Bounds on the lowest ²Σu⁺, ⁴Πg and ²Πu levels of Li₂³⁺ at R = 0.8 bohr

Three electrons move in the continuum around fixed nuclei: Li(1) and Li(2) are a distance R apart, where R = 0.8. In atomic units Ĥ = h₁ + h₂ + h₃ + 1/r₁₂ + 1/r₁₃ + 1/r₂₃, with h = −∇²/2 − 3/r_Li(1) − 3/r_Li(2). Energies omit the nuclear repulsion, 9/0.8 = 11.25. The point group is D∞h, of whose rotations about the z axis only multiples of 45° are used to sort the states. In each of the sectors ²Σu⁺ (transforming like z), ⁴Πg (transforming like xz) and ²Πu (transforming like x), the levels are E₀ ≤ E₁ ≤ …, with each multiplet counted once. Enclose E₀.

Bounds are rounded outwards (lower ones and ρ down, upper ones up). Percentage gaps come from the printed numbers.

The simplest bound unites the centres. With the hydrogen-like g_A = −∇²/2 − 6/r_A, h = (1/2)g_Li(1) + (1/2)g_Li(2), so dropping the repulsion and filling each g's shells gives at least −40.5 for doublets (1s² 2s) and −27 for quartets (1s 2s 2p). The states of h below −0.87 are counted by the eigenvalues above 1 of its Birman–Schwinger kernel. Expanding that in 1300 Sturmians, with a bound on the rest, shows that eigenvalue number 31 is at most 0.946, so there are only 30: 6×σg + 4×σu + 4×πu + 2×πg + 2×δg + δu + φu. Gaussian orbitals |i⟩ approximate those, and 2×σg + σu + πg + δg + πu more allow for correlation. Bounds on their residuals prove h ≥ Σ eᵢ|i⟩⟨i| − 0.87(1 − P), where P projects on all 39. These are the main ones used below, with their radius about the centre of charge and their e:

orbital | √⟨r²⟩ | e
1σg | 0.567 | −9.120
1σu | 0.742 | −6.198
1πu | 1.12 | −3.700
2σg | 1.57 | −3.081
2σu | 2.0 | −2.303
1πg | 1.8 | −2.053
1δg | 2.0 | −1.885
2πu | 2.6 | −1.759
3σu | 3.7 | −1.234
4σu | 3.1 | −1.147
3πu | 3.1 | −1.141
4πu | 4.5 | −1.022

Without repulsion a configuration has its bare energy, the sum of its e. Bazley's projection restores part of the repulsion: by Cauchy–Schwarz, 1/r₁₂ is at least the operator that is (Q r₁₂ Q)⁻¹ on a set Q of orbital pairs and 0 elsewhere. One use of it is to split Ĥ into pairs, as half the sum of hᵢ + hⱼ + 2/rᵢⱼ. Each term is then above −13.221 (³Σu⁺) as a triplet and −15.152 (¹Σg⁺) as a singlet. That gives (3/4)(−13.221 − 15.152) ≥ −21.280 for doublets, which have on average 3/2 pairs of each kind, and (3/2)(−13.221) ≥ −19.832 for quartets, whose three pairs are all triplets. With the three projected repulsions kept together, a state with an electron outside P is only known to lie above the other two electrons' bound plus that electron's −0.87. That is a ceiling on the bounds, at −16.634 − 0.87 = −17.504 for doublets and −14.251 − 0.87 = −15.121 for quartets. With all pairs in Q, the sectors with the lowest bounds are:

sector | lowest configuration | bare | configurations | E₀ ≥
²Σu⁺ | (1σg)² 1σu | −9.120 − 9.120 − 6.198 = −24.438 | 1026 | −20.387
²Πu | (1σg)² 1πu | −9.120 − 9.120 − 3.700 = −21.940 | 1636 | −18.539
²Σg⁺ | 1σg (1σu)² | −9.120 − 6.198 − 6.198 = −21.516 | 1079 | −18.336
²Πg | (1σg)² 1πg | −9.120 − 9.120 − 2.053 = −20.293 | 1540 | −17.567
²Δg | (1σg)² 1δg | −9.120 − 9.120 − 1.885 = −20.125 | 1276 | −17.507
⁴Πg | 1σg 1σu 1πu | −9.120 − 6.198 − 3.700 = −19.018 | 737 | −16.227
⁴Σu⁺ | 1σg 1σu 2σg | −9.120 − 6.198 − 3.081 = −18.399 | 446 | −15.988
⁴Σg⁺ | 1σg 1σu 2σu | −9.120 − 6.198 − 2.303 = −17.621 | 426 | −15.467
⁴Πu | 1σg 1σu 1πg | −9.120 − 6.198 − 2.053 = −17.371 | 755 | −15.194
⁴Δu | 1σg 1σu 1δg | −9.120 − 6.198 − 1.885 = −17.203 | 560 | −15.134

The next bare energies in ²Σu⁺ are (1σg)² 2σu at −20.543, (1σg)² 3σu at −19.474 and (1σg)² 4σu at −19.387. The next bare energies in ⁴Πg are 1σg 1σu 2πu at −17.077, 1σg 1σu 3πu at −16.459 and 1σg 1σu 4πu at −16.340. The next bare energies in ²Πu are (1σg)² 2πu at −19.999, (1σg)² 3πu at −19.381 and (1σg)² 4πu at −19.262. With Q limited to pairs of the lowest orbitals (22 s in all), the ceiling and the first two levels' bounds are:

orbitals | ²Σu⁺ ceiling | E₀ ≥ | E₁ ≥ | ⁴Πg ceiling | E₀ ≥ | E₁ ≥ | ²Πu ceiling | E₀ ≥ | E₁ ≥
2 | −17.683 | −20.791 | −19.117 | −15.219 | −18.050 | −16.109 | −17.683 | −20.514 | −18.573
4 | −17.672 | −20.779 | −19.106 | −15.219 | −16.438 | −16.109 | −17.672 | −18.823 | −18.562
5 | −17.641 | −20.732 | −19.075 | −15.204 | −16.416 | −16.094 | −17.641 | −18.782 | −18.531
7 | −17.634 | −20.685 | −17.999 | −15.190 | −16.399 | −16.080 | −17.634 | −18.774 | −18.524
13 | −17.629 | −20.676 | −17.994 | −15.189 | −16.366 | −15.461 | −17.629 | −18.734 | −17.901
17 | −17.619 | −20.650 | −17.966 | −15.181 | −16.355 | −15.453 | −17.619 | −18.723 | −17.891
30 | −17.614 | −20.642 | −17.961 | −15.179 | −16.344 | −15.210 | −17.614 | −18.707 | −17.629
34 | −17.587 | −20.500 | −17.905 | −15.133 | −16.276 | −15.157 | −17.587 | −18.668 | −17.597
39 | −17.504 | −20.387 | −17.820 | −15.121 | −16.227 | −15.128 | −17.504 | −18.539 | ceiling

For a normalized ψ of K symmetrized correlated Gaussians, λ = ⟨Ĥ⟩ is an upper bound and r = (Ĥ − λ)ψ is the residual. If λ < ρ ≤ E₁, then (Ĥ − E₀)(Ĥ − ρ) ≥ 0, which gives Temple's E₀ ≥ λ − ‖r‖²/(ρ − λ). Even with half its kinetic energy, h is certified to stay above −13.6. So with T the electrons' kinetic energy and any s > 0, Ĥ + c ≥ (T + s)/2 for c = 40.8 + s/2. Dividing the product by Ĥ + c discounts the residual's short wavelengths, and gives the weighted bound E₀ ≥ λ − μ(ρ + c)/(ρ − λ) for a certified μ ≥ 2⟨r|(T + s)⁻¹|r⟩. Both norms are rounded up far enough to cover the rounding of λ.

²Σu⁺ has ρ = −17.82, s = 10 and c = 45.8:

K | λ | ‖r‖² | μ | Temple's bound | weighted bound | seconds
4 | −19.924 | 48.0 | 0.379 | −42.8 | −24.965 | 0.2
8 | −20.099 | 36.8 | 0.172 | −36.3 | −22.211 | 0.6
16 | −20.165 | 25.3 | 0.0561 | −31.0 | −20.835 | 1.7
32 | −20.185 | 14.0 | 0.0153 | −26.11 | −20.367 | 4.2
64 | −20.1912 | 6.49 | 0.00291 | −22.93 | −20.2256 | 15
128 | −20.19226 | 3.20 | 0.000554 | −21.55 | −20.19880 | 53
256 | −20.19244 | 1.36 | 9.88×10⁻⁵ | −20.766 | −20.19361 | 210

In the last row ρ − λ = 2.37244, so the weighted bound subtracts 9.88×10⁻⁵·27.98/2.37244 ≤ 0.00117.

⁴Πg has ρ = −15.128, s = 10 and c = 45.8 (its Gaussians also reach ⁴Φg, which Bazley's bound puts above −15.121):

K | λ | ‖r‖² | μ | Temple's bound | weighted bound | seconds
4 | −16.011 | 35.4 | 0.237 | −56.2 | −24.244 | 0.4
8 | −16.129 | 23.0 | 0.0921 | −39.2 | −18.952 | 1.1
16 | −16.168 | 17.6 | 0.0297 | −33.1 | −17.044 | 3.1
32 | −16.181 | 8.41 | 0.00735 | −24.17 | −16.396 | 9.8
64 | −16.1844 | 3.89 | 0.00159 | −19.87 | −16.2306 | 30
128 | −16.1850 | 2.73 | 0.000419 | −18.77 | −16.1972 | 97
256 | −16.18514 | 0.952 | 8.75×10⁻⁵ | −17.086 | −16.18768 | 440

In the last row ρ − λ = 1.05714, so the weighted bound subtracts 8.75×10⁻⁵·30.672/1.05714 ≤ 0.00254.

²Πu has ρ = −17.504, s = 10 and c = 45.8 (its Gaussians also reach ²Φu, which Bazley's bound puts above −17.504):

K | λ | ‖r‖² | μ | Temple's bound | weighted bound | seconds
2 | −18.076 | 43.1 | 0.450 | −93.5 | −40.337 | 0.3
4 | −18.247 | 32.4 | 0.245 | −61.9 | −27.578 | 0.7
8 | −18.360 | 22.2 | 0.0948 | −44.3 | −21.494 | 1.6
16 | −18.399 | 13.6 | 0.0315 | −33.6 | −19.395 | 3.9
32 | −18.413 | 8.75 | 0.00966 | −28.04 | −18.714 | 12
64 | −18.4166 | 4.05 | 0.00243 | −22.86 | −18.4920 | 39
128 | −18.4174 | 2.74 | 0.000638 | −21.42 | −18.4372 | 120

In the last row ρ − λ = 0.9134, so the weighted bound subtracts 0.000638·28.296/0.9134 ≤ 0.0198.

Here are the lower bounds together. In brackets is each one's gap to the best upper bound, relative to the ionization energy (the ion's ground energy, from a separate trial function, less this level's upper bound: −16.540 + 20.192 = 3.652 for ²Σu⁺, −16.540 + 18.417 = 1.877 for ²Πu) and the mean electron repulsion (2.646 for ⁴Πg).

method | ²Σu⁺ | ⁴Πg | ²Πu
united centres | −40.5 (556%) | −27 (409%) | −40.5 (1176%)
bare | −24.438 (116%) | −19.018 (107%) | −21.940 (188%)
pairs | −21.280 (30%) | −19.832 (138%) | −21.280 (153%)
Bazley, 39 orbitals | −20.387 (5.3%) | −16.227 (1.6%) | −18.539 (6.5%)
Temple | −20.766 (16%) | −17.086 (34%) | −21.42 (160%)
weighted | −20.19361 (0.032%) | −16.18768 (0.096%) | −18.4372 (1.1%)
E₀ ∈ | [−20.19361, −20.19244] | [−16.18768, −16.18514] | [−18.4372, −18.4174]

⁴Πg − ²Σu⁺ is in [4.00476, 4.00847], and the first row whose bound on ⁴Πg proves that order is "bare". ²Πu − ²Σu⁺ is in [1.75524, 1.77621], and the first row whose bound on ²Πu proves that order is "Bazley, 39 orbitals". Adding 11.25 for the centres puts ²Σu⁺ above −8.944, at least 2.778 above separated ground-state Li⁺ + Li²⁺ (at most −(3 − 5/16)² − 9/2 ≤ −11.722, by a screened 1s² trial function). The lowest doublet is ²Σu⁺, as the same methods give ²Πu ≥ −18.4372, ²Σg⁺ ≥ −18.336, ²Πg ≥ −17.567 and at least −17.507 in every other sector. The lowest quartet is ⁴Πg, as the same methods give ⁴Σu⁺ ≥ −15.988, ⁴Σg⁺ ≥ −15.467, ⁴Πu ≥ −15.194 and at least −15.134 in every other sector. The last trial functions have these means, which are not bounds (Σ runs over the electrons or their pairs, and equivalent centres are averaged):

state | kinetic energy | r₁₂ | Σ1/rᵢⱼ | Σ1/r_Li(1)
²Σu⁺ | 14.107 | 0.970 | 3.987 | 6.381
⁴Πg | 12.803 | 1.35 | 2.646 | 5.272
²Πu | 10.476 | 1.27 | 3.203 | 5.349